The spinless Salpeter equation for a particle of mass 0.5 in a potential that changes its power

In the continuum in three dimensions (ħ = c = 1), H = √(p² + 0.25) + V(r), with V = 0.5r³/(1 + r). Bound the lowest level E for ℓ = 0, 1 and 3. Gaps are relative to the kinetic energy, without the rest mass.

Bounds are rounded outwards (lower ones down, upper ones up). Gaps and other percentages come from the printed numbers.

Two local substitutes for the root give lower bounds. One is Herbst's inequality, which in the sector ℓ is |p| ≥ C/r with C = 2Γ(ℓ/2 + 1)²/Γ(ℓ/2 + ½)². It's applied after √(p² + 0.25) ≥ s|p| + 0.5√(1 − s²) for any s in [0, 1]. The other uses that the square root is operator monotone: for any φ(r), 0.25 + p² ≥ M = 0.25 + φ′ + (2ℓ + 2)φ/r − φ², so H ≥ V + √M if M ≥ 0. From above, the root lies below each tangent (0.25 + p² + μ²)/(2μ), which gives a Schrödinger operator, and Ritz's method can take it exactly in momentum space. All bounds are proved in interval arithmetic. Brackets show the gap to the best bound on the other side.

For ℓ = 0, where the kinetic energy is about 0.759 (uncertified):
- With C = 2/π and s = 0.81, V + 0.81C/r ≥ 0.7626, with its minimum at r ≈ 0.95, and the mass adds about 0.2932, so E ≥ 1.055 (84%).
- φ = 3.5r/(4 + r²) gives M = 0.25 + 10.5/(4 + r²) − 19.25r²/(4 + r²)² and E ≥ 1.503 (25%), tightest at r ≈ 1.1.
- φ = 4.2r/(4 + r²) − 0.18r/√(0.25 + r²) gives M = 0.25 − 0.54/√(0.25 + r²) − 0.0324r²/(0.25 + r²) + 12.6/(4 + r²) + 0.18r²/(0.25 + r²)^(3/2) + 1.512r²/((4 + r²)√(0.25 + r²)) − 26.04r²/(4 + r²)² and E ≥ 1.520 (22%), tightest at r ≈ 0 and 1.1.
- The best φ solves a Klein–Gordon problem: a validated node count shows 0.25 + p² ≥ max(1.6 − V, 0)², so E ≥ 1.600 (12%).
- The nonrelativistic tangent μ = 0.5 adds 0.5 to the level of p² + V, at most 1.7039, so E ≤ 2.204 (80%).
- The tangent μ = 1.3 adds about 0.7462 to the level of p²/2.6 + V, at most 1.0144, so E ≤ 1.761 (21%).
- The radial function e^(−1.4r) has ⟨V⟩ ≈ 0.46843 and ⟨p²⟩ = 1.96, so Jensen's inequality would put its kinetic term below 1.4867. Its momentum density, ∝ p²/(p² + 1.96)⁴, gives about 1.31663, so E ≤ 1.786 (25%).
- Polynomials of 4, 6 and 8 terms times e^(−3r) give E ≤ 1.69018, 1.68908 and 1.68897 (1.4 s).
So 1.600 ≤ E ≤ 1.68897, a gap of 12%. The last Ritz step gained 0.12% of that.

For ℓ = 1, where the kinetic energy is about 1.21 (uncertified):
- With C = π/2 and s = 0.93, V + 0.93C/r ≥ 1.601, with its minimum at r ≈ 1.3, and the mass adds about 0.184, so E ≥ 1.78 (48%).
- φ = 5.3r/(4 + r²) gives M = 0.25 + 26.5/(4 + r²) − 38.69r²/(4 + r²)² and E ≥ 2.17 (16%), tightest at r ≈ 1.4.
- φ = 7.4r/(4 + r²) − 0.46r/√(0.25 + r²) gives M = 0.25 − 2.3/√(0.25 + r²) − 0.2116r²/(0.25 + r²) + 37/(4 + r²) + 0.46r²/(0.25 + r²)^(3/2) + 6.808r²/((4 + r²)√(0.25 + r²)) − 69.56r²/(4 + r²)² and E ≥ 2.20 (14%), tightest at r ≈ 1.5.
- The best φ gives E ≥ 2.304 (5.0%).
- The nonrelativistic tangent μ = 0.5 adds 0.5 to the level of p² + V, at most 2.9302, so E ≤ 3.431 (93%).
- The tangent μ = 1.7 adds about 0.9235 to the level of p²/3.4 + V, at most 1.5144, so E ≤ 2.438 (11%).
- The radial function r e^(−1.9r) has ⟨V⟩ ≈ 0.6516 and ⟨p²⟩ = 3.61, so Jensen's inequality would put its kinetic term below 1.9647. Its momentum density, ∝ p⁴/(p² + 3.61)⁶, gives about 1.8050, so E ≤ 2.457 (13%).
- Polynomials of 4, 6 and 8 terms times r e^(−4r) give E ≤ 2.36590, 2.36495 and 2.36487 (1.7 s).
So 2.304 ≤ E ≤ 2.36487, a gap of 5.0%. The last Ritz step gained 0.13% of that.

For ℓ = 3, where the kinetic energy is about 2.01 (uncertified):
- With C = 9π/8 and s = 0.98, V + 0.98C/r ≥ 2.946, with its minimum at r ≈ 1.7, and the mass adds about 0.099, so E ≥ 3.04 (25%).
- φ = 9r/(4 + r²) gives M = 0.25 + 81/(4 + r²) − 99r²/(4 + r²)² and E ≥ 3.34 (10%), tightest at r ≈ 1.8.
- φ = 10.7r/(4 + r²) − 1.4r/(1 + r²) gives M = 0.25 − 12.6/(1 + r²) + 96.3/(4 + r²) + 0.84r²/(1 + r²)² + 29.96r²/((1 + r²)(4 + r²)) − 135.89r²/(4 + r²)² and E ≥ 3.38 (8.0%), tightest at r ≈ 1.7.
- The best φ gives E ≥ 3.514 (1.4%).
- The nonrelativistic tangent μ = 0.5 adds 0.5 to the level of p² + V, at most 5.4617, so E ≤ 5.962 (122%).
- The tangent μ = 2.5 adds 1.3 to the level of p²/5 + V, at most 2.3083, so E ≤ 3.609 (4.7%).
- The radial function r³ e^(−2.7r) has ⟨V⟩ ≈ 1.0143 and ⟨p²⟩ = 7.29, so Jensen's inequality would put its kinetic term below 2.7460. Its momentum density, ∝ p⁸/(p² + 7.29)¹⁰, gives about 2.6082, so E ≤ 3.623 (5.4%).
- Polynomials of 4, 6 and 8 terms times r³ e^(−5r) give E ≤ 3.54508, 3.54136 and 3.54131 (1.6 s).
So 3.514 ≤ E ≤ 3.54131, a gap of 1.4%. The last Ritz step gained 0.18% of that.

The step from ℓ = 0 to ℓ = 1 is therefore between 0.61 and 0.77.